Beyond T2 with three-electron density matrices: 1,4-diazabutadiene (HNCHCHNH) with C1–N1 at 1.8 Å, (6e, 6o)

The model geometry is planar C2h, with these bond lengths in Å: C1–N1, C2–N2 1.26; C1–C2 1.48; N1–H1, N2–H4 1.02; C1–H2, C2–H3 1.09. Angles: N1–C1–C2 127°, H2–C1–C2 116°, H1–N1–C1 115°. Dihedrals: N1–C1–C2–N2 180°, H1–N1–C1–C2 0°. From there C1–N1 is set to 1.8 Å, the pieces moving rigidly. H is the Coulomb Hamiltonian of 6 electrons in the 6 natural orbitals of a ¹A′ CASSCF/6-31G solution, with 12 inner orbitals (11 a′, 1 a″) kept full. This finite model is defined by its integrals in double precision, and its lower bounds say nothing about the continuum.

Orbitals (Cs labels; main atomic weights):
1 (a′): σ(N1–H1); N1 2p 58%, H1 1s 36%
2 (a′): σ(C1–N1); N1 2p 53%, C1 2p 34%
3 (a″): π(C1–N1); N1 2p 53%, C1 2p 42%
4 (a″): π*(C1–N1); C1 2p 48%, N1 2p 47%
5 (a′): σ*(C1–N1); N1 2p 41%, C1 2p 34%
6 (a′): σ*(N1–H1); H1 1s 57%, N1 2p 30%

The determinant Φ with occupations |222000⟩ lies at −186.6346 hartree. E is H's lowest singlet eigenvalue, in millihartree (mEh) from there, and −E will be called the correlation energy. How much of the gap that the two-electron conditions leave do the four three-electron conditions close, and which of them matter?

Energy bounds are rounded outwards (lower ones down, upper ones up). The gaps and percentages that follow come from the printed numbers, except the last sentence's shares, which are rounded to add up to 100%.

⟨H⟩ is linear in the one- and two-electron density matrices (the moments), so its minimum under conditions that every state obeys is a lower bound, here certified in interval arithmetic. The minimizing moments are called the optimum. With annihilators a, occupations n = a†a and their total N, ⟨B†B⟩ ≥ 0 for any linear combination B of monomials aa (D), a†a† (Q) or a†a (G). For aaa (T1) or a†aa (T2), the three-electron terms cancel in ⟨B†B + BB†⟩ ≥ 0. The moments are spin-invariant, and obey the sum rules ⟨X(N − 6)⟩ = ⟨XS_z⟩ = 0 for X = 1 or a†a.

Full CI (95 ¹A′ functions) gives a state Ψ with the leading weights |222000⟩ 0.804, |220200⟩ 0.121, |211110⟩ 0.030, |202020⟩ 0.020, |200220⟩ 0.0085, |022002⟩ 0.0076. Ψ proves E ≤ −171.8453 and is numerically exact, so a lower bound's gap to that is its own slack. With two-electron moments alone:
conditions | E ≥ | gap | gap over −E | seconds
DQG | −182.68 | 10.8347 | 6.3% | 0.08
DQG+T1 | −175.31 | 3.4647 | 2.0% | 0.2
DQG+T1+T2 | −172.975 | 1.1297 | 0.66% | 0.6

T1 and T2 each ask only that a sum of two squares be positive. With three-electron moments as further unknowns, each square can be held positive alone: ⟨B†B⟩ ≥ 0 for B of type aaa (D3) and a†a†a† (Q3), which add up to T1, and a†aa (E3) and a†a†a (F3), which add up to T2. The sum rules, now also with X = a†a†aa, tie the 20 electron triples to the 15 pairs. The unknowns grow from 204 to 1,579, and the new conditions are matrices of these sizes, by spatial symmetry.
operators | a′ | a″
D3, Q3, spin 1/2 | 36 | 34
D3, Q3, spin 3/2 | 8 | 12
E3, F3, spin 1/2 | 112 | 104
E3, F3, spin 3/2 | 44 | 46

Each line below adds some of them to DQG+T1+T2. An eigenvalue is the least value of a condition's mean square over B with coefficients of norm 1, and the last column has those below −10⁻⁵ of the conditions left out, at the optimum found. That optimum is uncertified. Its three-electron moments do not enter ⟨H⟩ and need not be unique, so one violated inequality can sometimes be mended at no cost, even where the whole condition cannot.
added | E ≥ | gap over −E | share of the DQG+T1+T2 gap closed | seconds | eigenvalues
D3 and Q3 | −172.975 | 0.66% | 0% | 4.7 | E3 −0.0075, F3 −0.0079
E3 | −171.9281 | 0.048% | 93% | 5.9 | D3 −0.00002, Q3 −0.00043, F3 −0.00061
F3 | −171.9252 | 0.046% | 93% | 5.8 | D3 −0.00042, Q3 −0.00004, E3 −0.00051
E3 and F3 | −171.8791 | 0.020% | 97% | 7.4 | Q3 −0.00001
all four | −171.8783 | 0.019% | 97% | 7.4 | –

With D3 and Q3, the optimum violates F3, for example on orbitals 1 [σ(N1–H1)], 3 [π(C1–N1)] and 4 [π*(C1–N1)]. Take B₁ = a†₁↑a†₄↑a₃↓ and B₂ = a†₁↑a†₃↑a₄↓.
rounded mean of | Ψ | optimum
B₁†B₁ = (1−n₁↑)n₃↓(1−n₄↑) = n₃↓ − n₁↑n₃↓ − n₃↓n₄↑ + n₁↑n₃↓n₄↑ | 0.00938 | 0.00953
B₂†B₂ = (1−n₁↑)(1−n₃↑)n₄↓ | 0.00191 | 0.00126
B₁†B₂ = −(1−n₁↑)a†₃↑a†₃↓a₄↓a₄↑ | 0.00407 | 0.00390
In the last column the cross term's size exceeds the Cauchy–Schwarz limit √(0.00953×0.00126) = 0.00347. For B = B₁ − 2B₂, ⟨B†B⟩ = 0.00953 + 4×0.00126 − 4×0.00390 = −0.00103, against 0.00074 in Ψ. T2 lets this pass, because the optimum's ⟨BB†⟩ is about 2.2, which makes up for it. Imposing this 2×2 block alone gains next to nothing.

The optima can be compared with Ψ. In this selection, n with no arrow counts both spins, and S is an orbital's spin.
rounded mean of | Ψ | all four | DQG+T1+T2 | DQG
n₁ | 1.974 | 1.974 | 1.974 | 1.971
n₂ | 1.908 | 1.908 | 1.904 | 1.900
n₃ | 1.701 | 1.701 | 1.706 | 1.699
n₄ | 0.298 | 0.298 | 0.293 | 0.300
n₅ | 0.093 | 0.093 | 0.097 | 0.101
n₆ | 0.025 | 0.025 | 0.026 | 0.029
a†₄↑a†₄↓a₃↓a₃↑ | −0.330 | −0.330 | −0.327 | −0.340
a†₅↑a†₅↓a₂↓a₂↑ | −0.160 | −0.160 | −0.164 | −0.177
a†₆↑a†₆↓a₁↓a₁↑ | −0.097 | −0.097 | −0.097 | −0.106
S₂·S₃ | −0.020 | −0.021 | −0.021 | −0.019
S₂·S₅ | −0.010 | −0.010 | −0.010 | −0.017

So −171.8783 ≤ E ≤ −171.8453. The three-electron conditions divide the gap by about 1.1297/0.0330 = 34, for 12 times the run time. What is left is the sum of the certificate's squares in Ψ. In the one found, before rounding, F3 holds 55%, E3 holds 40%, Q3 holds 4% and the others 1%.